Weighted clusters for the transverse-field Ising ferromagnet on a bond-depleted simple cubic lattice, J = (−1, −0.8, −1, −0.5), h = 1.5

Spins 1/2 with Pauli matrices X, Y, Z sit on an infinite simple cubic lattice with 1/4 of its bonds removed. Its 3D cell has eight sites (A1 to A4, B1 to B4), and A4(0,1,1) is A4 shifted by (0,1,1) cells. Each cell's 18 bonds form four symmetry classes:
class 1, J₁ = −1: A1–A2, A3–A4(0,1,1) (making dimers)
class 2, J₂ = −0.8: A1–A3, A1–A3(−1,0,0), A2–A4, A2–A4(−1,0,0) (making chains)
class 3, J₃ = −1: B1–B2, B1–B2(1,0,0), B3–B4, B3–B4(1,0,0) (making chains)
class 4, J₄ = −0.5: A1–B2, A1–B4, A2–B1, A2–B3, A3–B1(0,1,0), A3–B3(0,0,1), A4–B2(1,0,−1), A4–B4(1,−1,0) (making chains)
H = Σ J ZᵢZⱼ − h Σ Xᵢ counts each bond once, with h = 1.5. Bound the ground-state energy per site, e.

Bounds are rounded outwards (lower ones down, upper ones up), and a tiny safety margin can shift even round values. Gaps and percentages come from the printed numbers.

Let z₁, z₂, z₃, z₄ be the means of ⟨ZZ⟩ over each class and x(A), x(B) those of ⟨X⟩ over each letter's sites. Then e = −0.25 z₁ − 0.4 z₂ − 0.5 z₃ − 0.5 z₄ − 0.75 x(A) − 0.75 x(B). A site's X term anticommutes with its half of its bonds, of norm 1.8 at an A site and 1.5 at a B site. Their squares add, so e ≥ −(1/2)√(1.5² + 1.8²) − (1/2)√(1.5² + 1.5²) ≥ −2.2322.

Any state bounds e from above. These repeat a unit along the given cell vectors, perhaps with commuting or disjoint gates on top, so that interval arithmetic can evaluate them on the infinite lattice.
optimized unit | repeated by | e ≤
eight unentangled spins | (1,0,0) (0,1,0) (0,0,1) | −1.9933
eight spins with 18 commuting gates exp(−iθSᶻSᶻ), one a bond, in local axes | (1,0,0) (0,1,0) (0,0,1) | −1.9995
one 16-site cluster | (2,0,0) (1,0,1) (0,1,0) | −1.9976
one 16-site cluster joined by two 4-site and two 3-site gates | (1,1,0) (1,0,1) (0,1,1) | −1.9993

For Anderson's cluster bound, spread one cell's total couplings, −2 for z₁, −3.2 for z₂, −4 for z₃, −4 for z₄, −6 for x(A) and −6 for x(B), over the matching terms in a cluster, to make an operator W. Averaged over its symmetry copies, ⟨W⟩ = 8e in the ground state, so e ≥ λ/8 for its lowest eigenvalue λ. The weights can be tuned, and other terms added with weights that cancel over equivalent places, since neither changes that average. These are five of 38 clusters tried with tuned weights, each the best trade-off of bound and simplicity in its size range, except II, picked as a weaker contrast:
I, a class-4 bond with five of its seven neighbours: A1, B2, A2, B1, A3(−1,0,0), A3, B1(−1,0,0)
II, a class-1 bond with six of its eight neighbours: A1, A2, A3, A4(−1,0,0), B1, B2, B3, B4
III, B1 with its four neighbours and four further sites: B1, A2, A3(0,−1,0), B2, B2(1,0,0), A1, A4(0,0,1), A4(−1,0,0), A1(1,−1,0)
IV, A1 with its five neighbours and five further sites: A1, A2, A3(−1,0,0), A3, B2, B4, A4(−1,1,1), B1, B3, B1(−1,0,0), B3(−1,0,0)
V, A1 with its five neighbours and seven further sites: A1, A2, A3(−1,0,0), A3, B2, B4, A4(−1,1,1), B1, B3, B1(−1,0,0), B3(−1,0,0), B1(0,1,0), B3(0,0,1)

The table has certified lower bounds on e, with the number of free weights in brackets. The gap is from a row's best bound to the best trial state's energy, relative to that energy's magnitude, 1.9995.
cluster | sites | bonds by class | equal weights | tuned weights | added pair terms | added three-site terms | gap | seconds
I | 7 | 1+2+2+2 | −2.0883 | −2.0132 (8) | −2.0119 (20) | −2.0118 (36) | 0.62% | 0.8
II | 8 | 1+2+2+4 | −2.0632 | −2.0197 (1) | none free | none free | 1.0% | 0.4
III | 9 | 2+2+2+4 | −2.0422 | −2.0100 (4) | −2.0085 (9) | −2.0083 (23) | 0.44% | 0.9
IV | 11 | 2+2+4+4 | −2.0794 | −2.0048 (10) | −2.0030 (33) | not run | 0.18% | 4
V | 13 | 2+2+4+6 | −2.0791 | −2.0043 (12) | −2.0023 (52) | not run | 0.14% | 54
On V, tuned weights close 94% of the gap from −2.0791 and added pair terms 2.5%. The 7 sites of I beat the 8 of II by 0.0079.

Number the sites of IV from 1 to 11. Each row's terms share its weight evenly.
for | terms | equal weight | mean in a ground state of that W | tuned weight
z₁ | 1–2 | −1 | 0.861 | −1.8
z₁ | 3–7 | −1 | 0.529 | −0.2
z₂ | 1–3 | −1.6 | 0.806 | −1.7
z₂ | 1–4 | −1.6 | 0.762 | −1.5
z₃ | 5–8, 6–9 | −2 | 0.786 | −2.1
z₃ | 5–10, 6–11 | −2 | 0.626 | −1.9
z₄ | 1–5, 1–6 | −2 | 0.862 | −3.6
z₄ | 2–8, 2–9 | −2 | 0.780 | −0.4
x(A) | 1 | −1.2 | 0.257 | −3.6
x(A) | 2 | −1.2 | 0.440 | −0.9
x(A) | 3 | −1.2 | 0.542 | −0.8
x(A) | 4 | −1.2 | 0.627 | −0.6
x(A) | 7 | −1.2 | 0.828 | −0.1
x(B) | 5, 6 | −2 | 0.425 | −3.9
x(B) | 8, 9 | −2 | 0.517 | −1.2
x(B) | 10, 11 | −2 | 0.756 | −0.9
Equal weights let x(A) be 0.257 on site 1 but 0.828 on the equivalent site 7. Tuning gives these two terms the weights −3.6 and −0.10, and both means become 0.453 in a mixture of the tuned W's lowest states. With these rounded weights, interval Cholesky factorization proves W ≥ −16.0395, so e ≥ −2.0050. The table's −2.0048 comes from a separate certificate, with the weights tuned to seven decimals.

That optimum still tells apart operators that the lattice makes equivalent. Added terms equalize the set below, the best of up to four tried, using one of the 23 further free weights.
added terms | mean beforehand | weight
Y₁Y₅, Y₁Y₆ | −0.051 | −0.42
Y₂Y₈, Y₂Y₉ | −0.026 | 0.42
The 16 earlier weights are now −1.73, −0.27, −1.7, −1.5, −1.89, −2.11, −5.24, 1.24, −4.22, −0.22, −0.83, −0.63, −0.1, −4.77, −0.23, −1. With this rounding, W ≥ −16.0315, so e ≥ −2.0040, a gain of 0.001. The table's −2.0030 comes from a separate certificate, with all 33 free weights tuned to seven decimals.

The best lower bound is the table's entry for V with added pair terms, whose certificate isn't printed. So −2.0023 ≤ e ≤ −1.9995, which is 0.0062 to 0.0090 below the unentangled state's −1.9933. Quantum Monte Carlo on 1024 sites at temperature 1/10 gives an uncertified −1.9996 ± 0.0004.
uncertified mean | optimum of cluster V | best trial state | difference × coefficient in e
z₁ | 0.8077 | 0.8155 | −0.0020
z₂ | 0.8055 | 0.8135 | −0.0032
z₃ | 0.7411 | 0.7476 | −0.0033
z₄ | 0.7612 | 0.7726 | −0.0057
x(A) | 0.4441 | 0.4344 | 0.0073
x(B) | 0.5252 | 0.5125 | 0.0095
The last column adds up to 0.0026, which differs from cluster V's gap of 0.0028 owing to rounding.

Retuning cluster IV, without added terms, at other values of h gives these bounds, beside some of its uncertified means:
h | e ≥ | x(A) | x(B)
0 | −1.6501 | 0.00 | 0.00
0.5 | −1.6884 | 0.14 | 0.17
1 | −1.8047 | 0.28 | 0.34
2 | −2.3048 | 0.67 | 0.75
2.5 | −2.7038 | 0.84 | 0.89
3.5 | −3.6245 | 0.95 | 0.96
Used as a trial state at another h, the original ground state has energy e + (−0.5 x(A) − 0.5 x(B))(h − 1.5), which can't be below that row's bound. Since e ≤ −1.9995, h = 2 gives 0.5 x(A) + 0.5 x(B) ≤ (−2.3048 + 1.9995)/(−0.5) ≤ 0.611 and h = 1 gives 0.5 x(A) + 0.5 x(B) ≥ (−1.8047 + 1.9995)/0.5 ≥ 0.389.